Stark shift of fluoroalumane at 100 kV/cm

Treat fluoroalumane (SMILES [F][AlH2]) as a rigid rotor with principal axes a, b and c, ignoring nuclear spin. Its calculated dipole (B3LYP/def2-TZVPPD) is 1.44 D along the a axis. With no angular momentum about the field, a state is a function of the field's direction n = (x, y, z) in the frame (a, b, c). In GHz, with its rounded rotational constants, a coupling of 0.5034 per D·kV/cm and L = −i n×∇ on the unit sphere,

H = 128 L_x² + 14.7 L_y² + 13.2 L_z² − 72.5x.

Bound its lowest eigenvalue E, and how well 100 kV/cm orients the dipole. All claims are about this model, not about experiment.

Bounds, including derived ones and any figure marked "at least", are rounded outwards (lower ones down, upper ones up). Gaps and percentages come from the printed bounds.

The field term alone gives E ≥ −72.5. To use the kinetic energy, take Barta's bound E ≥ min Hψ/ψ with ψ = exp(k·n). The linear part of this local energy is (27.9k_x − 72.5)x, when k_y = k_z = 0, and the rest is −128(n×k)_x² − 14.7(n×k)_y² − 13.2(n×k)_z². Cancelling the linear part, with k ≈ (2.6, 0, 0), proves E ≥ −99.3, worse than before. The better choice k = (1.3, 0, 0) has

Hψ/ψ ≈ −36.23x − 22.308y² − 24.843z².

Add 24.85(x² + y² + z² − 1), which is zero, and complete the squares:

24.85(x − 0.729)² + 2.542y² + 0.007z² − 38.055.

Done in exact fractions, this gives E ≥ −38.06.

From above, k = (1.6, 0, 0) has |⟨n⟩| = coth 2|k| − 1/(2|k|) = 0.690829, with |k| = 1.60000, and energy (0.690829/1.60000)(13.95·1.6² − 72.5·1.6). Hence E ≤ −34.66.

For a convergent ladder, keep the spherical harmonics up to J, and within the rest replace the field term by its minimum, −72.5. That lowers H and leaves only shell J + 1 coupled; higher shells lie above 13.2(J + 2)(J + 3) − 72.5. At J = 0 the coupled levels solve E = −72.5²/[3(−44.60 − E)], the rest of shell 1 lies at 68.70 and 70.20, and the bound is the least of all these.

J | lower | Ritz (upper) | gap/|E| | time
0 | −70 | 0 | 201% | 4 ms
1 | −42 | −30 | 34% | 6 ms
2 | −35.05 | −34.59 | 1.3% | 8 ms
3 | −34.8803 | −34.8720 | 0.024% | 6 ms
4 | −34.878384 | −34.878310 | 0.00021% | 7 ms
5 | −34.878372 | −34.878371 | 2.9×10⁻⁶% | 10 ms

So the exponentials miss E by 9.1% from below and 0.63% from above, and the ladder passes them at J = 2 and J = 3. Second-order perturbation theory, −(72.5²/27.9)/3 = −62.8, is too low by at least 27. Harmonic libration about the field, with quanta 43.75 and 46.17, gives half their sum less 72.5, or −27.54, too high by at least 7.3.

E is concave in the field, and its slope against the relative field is −72.5⟨cos⟩, for the angle between dipole and field. At 99 and 101 kV/cm it is at least −34.3818 and −35.3763, against at most −34.8783 midway. So (−34.3818 + 34.8783)/0.01 ≤ 72.5⟨cos⟩ ≤ (−34.8783 + 35.3763)/0.01, and for fluoroalumane ⟨cos⟩ lies in [0.6848, 0.6869]. The next eigenvalue of this H, 27.9 above E without a field, lies in [36.75651, 36.75654] by the last row's matrices, which is 71.6348 to 71.6350 above it.

Gaps and ratios use the printed bounds unless stated. Intermediate decimals and uncertified values are each rounded from full precision. The comparisons with E use the table's best bounds, which are tighter than the worked exponentials'.